A pentomino in the magnetic field B = 4

· · ■
■ ■ ■
■ · ·

These unit squares have the origin at the picture's lower left corner. Bound the lowest eigenvalue λ₁ of the continuum (−i∇ − A)², with curl A = B and hard walls.

Bounds, including that on |A|, are rounded outwards (lower ones down, upper ones up). Percentages come from the printed bounds.

The flux is 4×5/2π = 3.18 quanta. Take A = B(0.1x − 0.5y + 0.6, 0.5x − 0.1y − 0.6).

hull corner | A/B | squared
(0, 2) | (−0.4, −0.8) | 0.8
(0, 0) | (0.6, −0.6) | 0.72
(1, 0) | (0.7, −0.1) | 0.5
(3, 1) | (0.4, 0.8) | 0.8
(3, 3) | (−0.6, 0.6) | 0.72
(2, 3) | (−0.7, 0.1) | 0.5

So |A| ≤ 0.895B, and by the triangle inequality no √λₙ moves faster than 0.895 per unit of B. If the bound so carried for level n exceeds Ritz value n − 1, Lehmann–Goerisch restores tight lower bounds below n. Each step thus spends at least one level. At B = 0, where Lehmann–Goerisch starts the chain from Liu's bound on a higher level, 9.0425 ≤ λ₁ ≤ 9.0434. Each row carries one bound to the next field, checks it against the Ritz value below it, and encloses λ₁ there.

at the old B | new B | carried bound | Ritz | λ₁
λ₂₀ ≥ 68.87 | 0.06 | (√68.87 − 0.0537)² ≥ 67.98 | λ₁₉ ≤ 66.00 | 9.042 to 9.044
λ₁₉ ≥ 65.34 | 0.36 | (√65.34 − 0.2685)² ≥ 61.07 | λ₁₈ ≤ 60.34 | 9.046 to 9.048
λ₁₈ ≥ 59.83 | 0.38 | (√59.83 − 0.0179)² ≥ 59.55 | λ₁₇ ≤ 58.38 | 9.047 to 9.049
λ₁₇ ≥ 57.73 | 0.62 | (√57.73 − 0.2148)² ≥ 54.51 | λ₁₆ ≤ 53.61 | 9.055 to 9.057
λ₁₆ ≥ 53.15 | 0.88 | (√53.15 − 0.2327)² ≥ 49.81 | λ₁₅ ≤ 49.49 | 9.069 to 9.071
λ₁₄ ≥ 48.87 | 1.02 | (√48.87 − 0.1253)² ≥ 47.13 | λ₁₃ ≤ 46.79 | 9.078 to 9.081
λ₁₃ ≥ 46.56 | 1.2 | (√46.56 − 0.1611)² ≥ 44.38 | λ₁₂ ≤ 44.04 | 9.092 to 9.095
λ₁₁ ≥ 43.60 | 1.44 | (√43.60 − 0.2148)² ≥ 40.80 | λ₁₀ ≤ 40.29 | 9.115 to 9.117
λ₁₀ ≥ 40.05 | 1.88 | (√40.05 − 0.3938)² ≥ 35.22 | λ₉ ≤ 34.91 | 9.166 to 9.168
λ₉ ≥ 34.59 | 2.16 | (√34.59 − 0.2506)² ≥ 31.70 | λ₈ ≤ 31.43 | 9.206 to 9.208
λ₈ ≥ 31.17 | 2.2 | (√31.17 − 0.0358)² ≥ 30.77 | λ₇ ≤ 30.46 | 9.212 to 9.214
λ₇ ≥ 30.33 | 2.72 | (√30.33 − 0.4654)² ≥ 25.42 | λ₆ ≤ 25.22 | 9.301 to 9.303
λ₆ ≥ 25.13 | 3.34 | (√25.13 − 0.5549)² ≥ 19.87 | λ₅ ≤ 19.71 | 9.432 to 9.434
λ₅ ≥ 19.67 | 3.66 | (√19.67 − 0.2864)² ≥ 17.21 | λ₄ ≤ 17.01 | 9.509 to 9.512
λ₄ ≥ 16.97 | 4 | (√16.97 − 0.3043)² ≥ 14.55 | λ₃ ≤ 14.39 | 9.5991 to 9.6019

After 15 steps with 1021 quintic functions (7.6 s), 9.5991 ≤ λ₁ ≤ 9.6019, a width of 0.50% of the magnetic shift, which is about 9.6019 − 9.0425 = 0.5594. Also 10.62 ≤ λ₂ ≤ 10.64 and 14.36 ≤ λ₃ ≤ 14.39. The Landau bound λ₁ ≥ B reaches 42% of λ₁, and the diamagnetic bound, which is the field-free 9.0425, reaches 94%. Uncertified, the field-free state has the position covariance C ≈ [0.5860, 0.1553; 0.1553, 0.1206], so its shift B² det C/tr C ≈ 1.05 in the best linear gauge is 1.88 times the true one.